Fermions at fillings 2/7, 3/7 and 3/4 of the lowest Landau level, with V₁ = 1, V₃ = 1, V₅ = 0.3 and V₇ = 0.3

Spin-polarized fermions on the infinite plane are confined to the lowest Landau level, with ν particles per flux quantum. A pair with relative angular momentum m costs Vₘ, with V₁ = 1, V₃ = 1, V₅ = 0.3 and V₇ = 0.3, and all others zero. We bound e, the least energy per particle, in this projected model.

Bounds are rounded outwards: lower ones down, and upper ones (the trial states' energies) up. Gaps and percentages come from the printed numbers.

The guiding centres Rⱼ have a structure factor s = ⟨|Σⱼ exp(ik·Rⱼ)|²⟩/N ≥ 0, averaged over angles and without the mean density's peak. Write x = k² and [f] = ∫s f exp(−x/2) dx. A particle has on average aₘ = 2ν − 2(−1)ᵐ + [Lₘ] ≥ 0 partners of relative angular momentum m, with Laguerre's Lₘ(x). The statistics make aₘ = 0 for even m. Pairs of holes can't be negative in number either, so aₘ ≥ 8 − 4/ν for odd m. With U = L₁ + L₃ + 0.3L₅ + 0.3L₇ = 13/5 − (38/5)x + (123/20)x² − (29/12)x³ + (1/2)x⁴ − (11/200)x⁵ + (7/2400)x⁶ − (1/16800)x⁷, e = ½ΣVₘaₘ = 2.6ν + 2.6 + [U]/2. Since s ≥ 0, any W ≤ U has [W] ≤ [U]. A certificate is a W whose moment the constraints bound from below. Interval arithmetic proves each inequality for all x > 0.

Those are the pair constraints. For three-fermion operators O, ⟨O†O + OO†⟩ ≥ 0 gives matrix conditions on the same unknowns. T2 is for a pair with odd m and a hole with angular momentum j about it, up to some m + j. Its diagonal is aₘ/4 + [ψ] ≥ 1, where ψ = 2(i!/(i + l)!) xˡ Lᵢ⁽ˡ⁾(x)² exp(−x/2), i = min(m, j) and l = |m − j|. T1 is for three particles, up to some total angular momentum, and starts with 3a₁ + a₃ ≥ 16 − 16/(3ν).

ν = 2/7.
W = −1.508L₀ − 0.7877L₂ + 0.4209L₃ − 0.4363L₄ − 0.196L₆ + 0.1907L₇ − 0.0432L₈ + 0.0063L₁₀ + 0.0097L₁₁ = −2.3436 + 2.0749x − 1.4707x²/2 − 1.3675x³/6 + 4.7982x⁴/24 − 6.4785x⁵/120 + 5.7337x⁶/720 − 3.8021x⁷/5040 + 1.8408x⁸/40320 − 0.5965x⁹/362880 + 0.113x¹⁰/3628800 − 0.0097x¹¹/39916800 ≤ U

x | 0.5 | 1 | 1.5 | 2 | 5.2 | 7 | 11.2 | 15
U | 0.065 | −0.819 | −0.973 | −0.914 | −2.413 | −7.929 | −90.49 | −285
W | −1.508 | −1.079 | −0.974 | −1.063 | −2.414 | −8.575 | −90.50 | −296

So [W] = −7.1724 + 4.6872ν + 0.4209a₃ + 0.1907a₇ + 0.0097a₁₁, and e ≥ 117/35 − 2.9166 = 14919/35000.

ν = 3/7. Use T2 for m = 1 and j = 1, with ψ = 2(1 − x)² exp(−x/2). The optimum with pair constraints alone violates it, with a₁/4 + [ψ] = 0.964.
W = −1.599L₀ + 0.05325L₁ − 0.834L₂ + 0.37L₃ − 0.489L₄ − 0.206L₆ + 0.179L₇ − 0.056L₈ + 0.213ψ = −2.58175 + 2.89175x − 3.557x²/2 + 2.577x³/6 − 1.234x⁴/24 + 0.613x⁵/120 − 0.521x⁶/720 + 0.269x⁷/5040 − 0.056x⁸/40320 + 0.213ψ ≤ U

x | 0.5 | 1 | 1.5 | 2 | 5.1 | 7 | 10.7 | 15
U | 0.065 | −0.819 | −0.973 | −0.914 | −2.295 | −7.929 | −73.87 | −285
W | −1.447 | −1.086 | −0.975 | −1.019 | −2.298 | −8.484 | −73.94 | −316

So [W] = −7.3595 + 5.1635ν + 0.37a₃ + 0.179a₇ + 0.213(a₁/4 + [ψ] − 1), and e ≥ 26/7 − 18013/7000 = 1.141.

ν = 3/4.
W = −1.61L₀ − 0.74L₂ + 0.52L₃ − 0.33L₄ + 0.13L₅ − 0.09L₆ + 0.3L₇ = −1.82 − 0.97x + 5.09x²/2 − 9.2x³/6 + 9.47x⁴/24 − 5.89x⁵/120 + 2.01x⁶/720 − 0.3x⁷/5040 ≤ U

x | 0.5 | 1 | 1.9 | 4 | 6.6 | 10 | 15.5
U | 0.065 | −0.819 | −0.928 | −1.415 | −5.891 | −53.64 | −331
W | −1.837 | −1.430 | −0.940 | −1.902 | −5.893 | −56.42 | −334

So [W] = −653/300 + 0.52(a₃ − 8/3) + 0.13(a₅ − 8/3) + 0.3(a₇ − 8/3), and e ≥ 4.55 − 653/600 = 2077/600.

Upper bounds come from Hartree–Fock states. Uniform occupation gives 2νΣVₘ, and each density wave adds its direct energy less its exchange. Laughlin's 1/p state has aₘ = 0 for m < p, so its energy is at most the largest that the constraints then allow. Each crystal starts as named and is iterated towards self-consistency, which changes its pattern where marked. Two crystals that converged poorly are left out.

State | ν = 2/7 | ν = 3/7 | ν = 3/4
uniform occupation | 1.486 | 2.229 | 3.900
stripes | 0.963 (period 5.9) | 1.732 (period 5.9) | 3.726 (period 6)
triangular Wigner crystal | 1.043 | 1.970 | 3.727 (of holes)
triangular crystal of 2-particle bubbles | 0.842 | 1.764 | 3.694 (of holes)
triangular crystal of 3-particle bubbles | 1.108 | 1.745 | –
Laughlin fluid | 2.003 (1/3 with quasiholes) | – | –
triangular crystal of 4-particle bubbles | – | 1.846 | 3.707 (of holes, relaxed to another pattern)
domains of Laughlin's 1/3 and 2/3 | – | 2.714 | –

Optimized lower bounds follow, first from the pair constraints up to a given m, and last with one group of them left out.

Constraints | ν = 2/7 | ν = 3/7 | ν = 3/4 | Time
m ≤ 7 | 0.160 | 0.902 | 3.466 | 0.04 s
m ≤ 11 | 0.426 | 1.141 | 3.550 | 0.06 s
m ≤ 15 | 0.444 | 1.148 | 3.556 | 0.07 s
m ≤ 19 | 0.452 | 1.150 | 3.559 | 0.1 s
pairs and T1 to 15 | 0.452 | 1.281 | 3.559 | 0.3 s
pairs and T2 to 4 | 0.452 | 1.151 | 3.559 | 0.1 s
pairs and T2 to 10 | 0.491 | 1.306 | 3.571 | 0.7 s
pairs and T1 to 15 and T2 to 16 | 0.550 | 1.373 | 3.590 | 2.0 s
m ≤ 19 without aₘ ≥ 0 | −0.237 | 0.851 | 3.559 | –
m ≤ 19 without hole pairs | – | – | 3.297 | –

With gaps relative to the best trial energy:
At ν = 2/7, 0.550 ≤ e ≤ 0.842 (35%); T1 and T2 close 25% of the gap that pairs leave.
At ν = 3/7, 1.373 ≤ e ≤ 1.732 (21%); T1 and T2 close 38% of the gap that pairs leave.
At ν = 3/4, 3.590 ≤ e ≤ 3.694 (2.8%); T1 and T2 close 23% of the gap that pairs leave.

The first amplitudes at the relaxations' optima are uncertified, and 0 means under 0.0005.

m | 1 | 3 | 5 | 7
ν = 2/7: aₘ with pair constraints | 0.59 | 0 | 1.04 | 0
with T1 and T2 | 0.63 | 0 | 1.57 | 0
in the best trial state | 1.01 | 0.14 | 0.59 | 1.17
ν = 3/7: aₘ with pair constraints | 1.49 | 0 | 2.72 | 0
with T1 and T2 | 1.43 | 0.26 | 2.82 | 0.72
in the best trial state | 1.54 | 0.96 | 1.36 | 1.85
ν = 3/4: aₘ with pair constraints | 2.79 | 2.67 | 2.87 | 2.67
with T1 and T2 | 2.80 | 2.67 | 3.06 | 2.67
in the best trial state | 3.00 | 2.68 | 2.76 | 2.92